Stretching zero-point energy of 3-methylenecyclopentene

Consider the 8 bonds to hydrogen of 3-methylenecyclopentene (SMILES C=C1C=CCC1), leaving out all other motion: 1 is C–H (1.094 Å, a = 1.92 Å⁻¹); 2 is C–H (1.093 Å, a = 1.92 Å⁻¹); 3 is C–H (1.092 Å, a = 1.91 Å⁻¹); 4 is C–H (1.093 Å, a = 1.91 Å⁻¹); 5 and 6 are C–H (1.105 Å, a = 1.97 Å⁻¹); 7 and 8 are C–H (1.102 Å, a = 1.96 Å⁻¹). With Δrᵢ a bond's extension and aᵢ its Morse parameter, let xᵢ = aᵢΔrᵢ ∈ ℝ, pᵢ = −i∂/∂xᵢ and yᵢ = 1 − exp(−xᵢ). Wilson's kinetic matrix and B3LYP/def2-SVP force constants, rounded and without couplings under 0.4%, give symmetric matrices g and f. In cm⁻¹, H = p·gp + y·fy, with

p·gp = 66.8(p₁² + p₂²) + 66.1(p₃² + p₄²) + 70.4(p₅² + p₆²) + 69.7(p₇² + p₈²) − 4.7p₁p₂ − 2.9p₅p₆ − 3.1p₇p₈,
y·fy = 38200y₁² + 38100y₂² + 38800y₃² + 38700y₄² + 33000(y₅² + y₆²) + 34200(y₇² + y₈²) + 780y₅y₆ + 600y₇y₈.

Bound its lowest eigenvalue E. All claims are about this model, not about experiment.

Bounds, including any figure marked "at least", are rounded outwards (lower ones down, upper ones up); within lower bounds, ε and d·η/2 are rounded up, and the bonds' energies down. The percentages below come from the printed numbers.

Uncoupled, each bond would be a Morse oscillator with energy √(gᵢᵢfᵢᵢ) − gᵢᵢ/4, in all 1580.7229 + 1578.6307 + 1584.9368 + 1582.8718 + 2·1506.6047 + 2·1526.5115 = 12393.3946. Since |2gᵢⱼpᵢpⱼ| ≤ ε(gᵢᵢpᵢ² + gⱼⱼpⱼ²) for ε = |gᵢⱼ|/√(gᵢᵢgⱼⱼ), and likewise for f, paying for the cross terms leaves the shares (0.964, 0.964, 1, 1, 0.979, 0.979, 0.977, 0.977) of the gᵢᵢ and (1, 1, 1, 1, 0.988, 0.988, 0.991, 0.991) of the fᵢᵢ. So E ≥ 1552.3 + 1550.25 + 1584.93 + 1582.87 + 2·1481.8 + 2·1502.17 = 12238.29, and with one quantum in bond 5 the next level is at least 15098.53.

Completing a square with any vector field F(x) gives p·gp ≥ div F − F·g⁻¹F. Take F = N(y − η) for a matrix N with diagonal d, so that div F = Σdᵢ(1 − yᵢ), and put η = f⁻¹d/2. What remains is a quadratic form, and

E ≥ tr N − d·η/2 whenever f − Nᵀg⁻¹N ⪰ 0.

For N = diag(1569, 1567, 1601.4, 1599.3, 1517.3, 1517.3, 1533.3, 1533.3) that matrix has the pivots 1300, 4.40, 3.00, 4.68, 284, 1.19, 453, 4.86, and E ≥ 12437.9 − 133.82. The choice N = √(gf) makes the matrix vanish. Its trace is half the sum of the harmonic frequencies 3034.6, 3061.4, 3066.7, 3108.3, 3136.1, 3198.8, 3202.9, 3248.5, which before their rounding is at least 12528.6289. It has d = (1597.18, 1595.08, 1601.46, 1599.40, 1524.00, 1524.00, 1543.75, 1543.75) and η = (0.0209, 0.0209, 0.0206, 0.0207, 0.0228, 0.0228, 0.0224, 0.0224), whose unrounded values give d·η/2 ≤ 135.7581.

From above, take the product of exp(−bᵢ(1 − mᵢ)xᵢ + bᵢyᵢ), with b = (23.91, 23.88, 24.23, 24.2, 21.65, 21.65, 22.15, 22.15) and means ⟨y⟩ = m = (0.0209, 0.0209, 0.0206, 0.0207, 0.0228, 0.0228, 0.0224, 0.0224). Its energy is 6129.07 (kinetic) + 6129.33 (variances) + 135.71 (m·fm). Ritz's method multiplies it by polynomials in y. Each distance below is to the best opposite bound, 12392.880282 or 12392.880284, relative to the anharmonic correction 135.7581.

method | bound | distance | time
N diagonal | ≥ 12304.08 | 65% | 50 ms
N on bonds that meet (14 entries) | ≥ 12392.8708 | 0.0070% | 40 ms
N full (64 entries) | ≥ 12392.8708 | 0.0070% | 10 ms
degree 0 (1 function) | ≤ 12394.2 | 0.97% | 50 ms
degree 2 (45 functions) | ≤ 12392.899 | 0.014% | 70 ms
degree 4 (495 functions) | ≤ 12392.880303 | 1.5×10⁻⁵% | 90 ms
degree 6 (3003 functions) | ≤ 12392.880284 | 1.5×10⁻⁶% | 200 ms

Temple's inequality, with the variance 0.001433 at degree 6 and the next level's bound 15098.53, gives E ≥ 12392.880282. That beats the full N. So 12392.880282 ≤ E ≤ 12392.880284 for 3-methylenecyclopentene, and the uncoupled value is too high by at least 0.51.

Forcing some entries of N to zero, and maximizing its trace again, shows what the 5 kinds of pair with the largest |NᵢⱼNⱼᵢ| are worth; the loss is the fall in the lower bound. Couplings are relative to the geometric mean of the diagonal, and the correlation of the y's is the Ritz state's.

pairs | bonds | in g | in f | correlation | loss
(1,2) | C–H, C–H | −0.035 | 0 | −0.017 | 55
(7,8) | C–H, C–H | −0.022 | 0.009 | −0.015 | 20
(5,6) | C–H, C–H | −0.021 | 0.012 | −0.016 | 13
(1,3) | C–H, C–H | 0 | 0 | 0.000 | <0.3
(1,4) | C–H, C–H | 0 | 0 | 0.000 | <0.3

For other masses, recalculate the full N, and the Ritz value at degree 6 with b and m adapted to the new g. A deuteron on bond 1 makes g₁₁ = 35.99 and 11975.397 ≤ E ≤ 11975.409. A deuteron on bond 2 makes g₂₂ = 35.99 and 11975.954 ≤ E ≤ 11975.965. A deuteron on bond 3 makes g₃₃ = 35.61 and 11974.475 ≤ E ≤ 11974.485. A deuteron on bond 4 makes g₄₄ = 35.61 and 11975.024 ≤ E ≤ 11975.035. A deuteron on bond 5 makes g₅₅ = 37.97 and 11995.931 ≤ E ≤ 11995.942. A deuteron on bond 7 makes g₇₇ = 37.6 and 11990.736 ≤ E ≤ 11990.747. In this model deuterium therefore prefers bond 3 (C–H), by at least 0.53 cm⁻¹.

Gaps and ratios use the printed bounds unless stated. Intermediate decimals and uncertified values are each rounded from full precision. The final lower bound is from Temple's inequality.